Building a superpotential for a regularized Yukawa well in two dimensions, one function at a time

In the continuum in two dimensions, H = −∇² + V(r) (ħ = 1, mass ½), with V(r) = −20(e^(−r) − e^(−3r))/r. Bound the lowest level E with m = 0 and with |m| = 2 by factorizing H. Errors are relative to the binding energy.

Bounds are rounded outwards (lower ones down, upper ones up). Errors come from the printed numbers, unless stated otherwise.

For m = 0 and any φ(r), let A = d/dr − 1/(2r) + φ. On reduced radial functions H = A†A + L, where L = V + φ′ + φ/r − φ², so E ≥ inf L (Barta), as A†A ≥ 0. If the solution of Au = 0 has a finite norm and energy, it gives the upper bound ⟨L⟩. Maximizing inf L is a convex problem. Of 27 candidate terms, each step adds the one that does best and can be rounded and proved in interval arithmetic, with near ties going to the shorter formula. A few of the others, picked by rank, are compared with it, using unrounded and uncertified optima. The tables give each step's bounds, L at a few radii, and the time to round and prove the lower bound. Errors are measured from the middle of the node count's interval.

1. Alone, r e^(−2r) leaves an error of 10%. Using r/√(0.04 + r²) instead would make it 1.4 times as large, and using r/(0.25 + r²) instead would make it 1.5 times as large. With φ = 12r e^(−2r), L = −20e^(−r)/r + 24e^(−2r) − 24r e^(−2r) + 20e^(−3r)/r − 144r²e^(−4r) ≥ −17, tightest at r ≈ 0.29.
2. Adding r/√(1 + r²) removes 60% of the error. That gain would be 92% as large with r e^(−r), under 1% with 1/√r and under 1% with a constant. With φ = 9.7r e^(−2r) + 2.3r/√(1 + r²), L = 4.6/√(1 + r²) − 5.29r²/(1 + r²) − 2.3r²/(1 + r²)^(3/2) − 20e^(−r)/r + 19.4e^(−2r) − 19.4r e^(−2r) − 44.62r²e^(−2r)/√(1 + r²) + 20e^(−3r)/r − 94.09r²e^(−4r) ≥ −16.03, tightest at r ≈ 0 and 0.44. Here u = √r exp(−2.3√(1 + r²) + 2.425e^(−2r) + 4.85r e^(−2r)).
3. Adding r/√(0.25 + r²) removes 88% of the error. That gain would be 99% as large with r e^(−5r), 75% with e^(−2r) and under 1% with 1/r. With φ = 12.3r e^(−2r) + 6.8r/√(1 + r²) − 3.414r/√(0.25 + r²), φ′ = 12.3(1 − 2r)e^(−2r) + 6.8/(1 + r²)^(3/2) − 6.828/(1 + 4r²)^(3/2) and L ≥ −15.469, tightest at r ≈ 0.22 and 0.57.
4. Adding r e^(−5r) removes 54% of the error. That gain would be 69% as large with r e^(−r²). With φ = 7.2r e^(−2r) + 4.94r/√(1 + r²) − 1.014r/√(0.25 + r²) + 2.18r e^(−5r), φ′ = 7.2(1 − 2r)e^(−2r) + 4.94/(1 + r²)^(3/2) − 2.028/(1 + 4r²)^(3/2) + 2.18(1 − 5r)e^(−5r) and L ≥ −15.429, tightest at r ≈ 0.24 and 0.59.
5. Adding r/(1 + r²) removes 94% of the error. That gain would be 61% as large with r e^(−r). With φ = 0.3r e^(−2r) + 1.8r/√(1 + r²) + 1.805r/√(0.25 + r²) + 5.18r e^(−5r) + 1.412r/(1 + r²), φ′ = 0.3(1 − 2r)e^(−2r) + 1.8/(1 + r²)^(3/2) + 3.61/(1 + 4r²)^(3/2) + 5.18(1 − 5r)e^(−5r) − 1.412(1 + r)(r − 1)/(1 + r²)² and L ≥ −15.3967, tightest at r ≈ 0.13, 0.36 and 0.75.

A validated node count gives −15.3945853 < E < −15.3945852.
step | lower | error | upper | error | L(0.03) | L(0.15) | L(0.33) | L(0.59) | L(1) | time
1 | −17 | 10% | u ∉ L² | – | −15.9 | −16.4 | −16.9 | −14.7 | −9.0 | 10 ms
2 | −16.03 | 4.1% | −15.341 | 0.35% | −15.48 | −15.04 | −15.82 | −15.69 | −12.56 | 40 ms
3 | −15.469 | 0.48% | −15.3902 | 0.028% | −15.343 | −15.437 | −15.435 | −15.468 | −14.506 | 70 ms
4 | −15.429 | 0.22% | −15.39398 | 0.0039% | −15.341 | −15.399 | −15.418 | −15.427 | −15.037 | 0.1 s
5 | −15.3967 | 0.014% | −15.3945772 | 0.000052% | −15.3903 | −15.3965 | −15.3965 | −15.3945 | −15.3737 | 0.1 s

Refitting without one term multiplies the final unrounded error by 1.1 (r e^(−2r)), 2.9 (r/√(1 + r²)), 9.6 (r/√(0.25 + r²)), 30 (r e^(−5r)) and 16 (r/(1 + r²)).

For |m| = 2, L = V + φ′ + 5φ/r − φ².

1. Alone, 1/(5 + r) leaves an error of 88%. Using e^(−0.2r) instead would make it 1.3 times as large, and using r e^(−r) instead would make it 2.7 times as large. With φ = 13/(5 + r), L = 65/(r(5 + r)) − 182/(5 + r)² − 20e^(−r)/r + 20e^(−3r)/r ≥ −0.59, tightest at r ≈ 1.1. Here u = r^(5/2) (5 + r)⁻¹³.
2. Adding r e^(−0.25r²) removes 60% of the error. That gain would be 56% as large with e^(−2r). With φ = 10/(5 + r) + 0.475r e^(−0.25r²), L = 50/(r(5 + r)) − 110/(5 + r)² − 20e^(−r)/r + 2.85e^(−0.25r²) − 0.2375r²e^(−0.25r²) − 9.5r e^(−0.25r²)/(5 + r) + 20e^(−3r)/r − 0.225625r²e^(−0.5r²) ≥ −0.424, tightest at r ≈ 0.94 and 2.0. Here u = r^(5/2) (5 + r)⁻¹⁰ exp(0.95e^(−0.25r²)).
3. Adding r e^(−4r²) removes 52% of the error. That gain would be 70% as large with e^(−2r). With φ = 9.6/(5 + r) + 0.48r e^(−0.25r²) − r e^(−4r²), φ′ = −9.6/(5 + r)² + 0.24(2 − r²)e^(−0.25r²) + (8r² − 1)e^(−4r²) and L ≥ −0.367, tightest at r ≈ 1.1 and 1.9.

A validated node count gives −0.31341 < E < −0.31340.
step | lower | error | upper | error | L(0.4) | L(0.97) | L(1.6) | L(2.6) | L(5) | time
1 | −0.59 | 88% | −0.246 | 22% | 5.395 | −0.575 | −0.444 | −0.430 | −0.547 | 10 ms
2 | −0.424 | 35% | −0.298 | 4.9% | 2.912 | −0.422 | −0.404 | −0.364 | −0.142 | 30 ms
3 | −0.367 | 17% | −0.3062 | 2.3% | 0.611 | −0.356 | −0.358 | −0.304 | −0.099 | 50 ms

At step 3 the dual optimum (uncertified), the lowest-energy distribution that these terms can't rule out, puts probabilities 0.07, 0.49 and 0.44 at r ≈ 0.59, 1.2 and 1.9. Its ⟨r⟩ ≈ 1.47 and ⟨V⟩ ≈ −3.83 compare with the true 1.76 and −3.52.

These factorizations alone put the excitation energy between 15.027 and 15.091.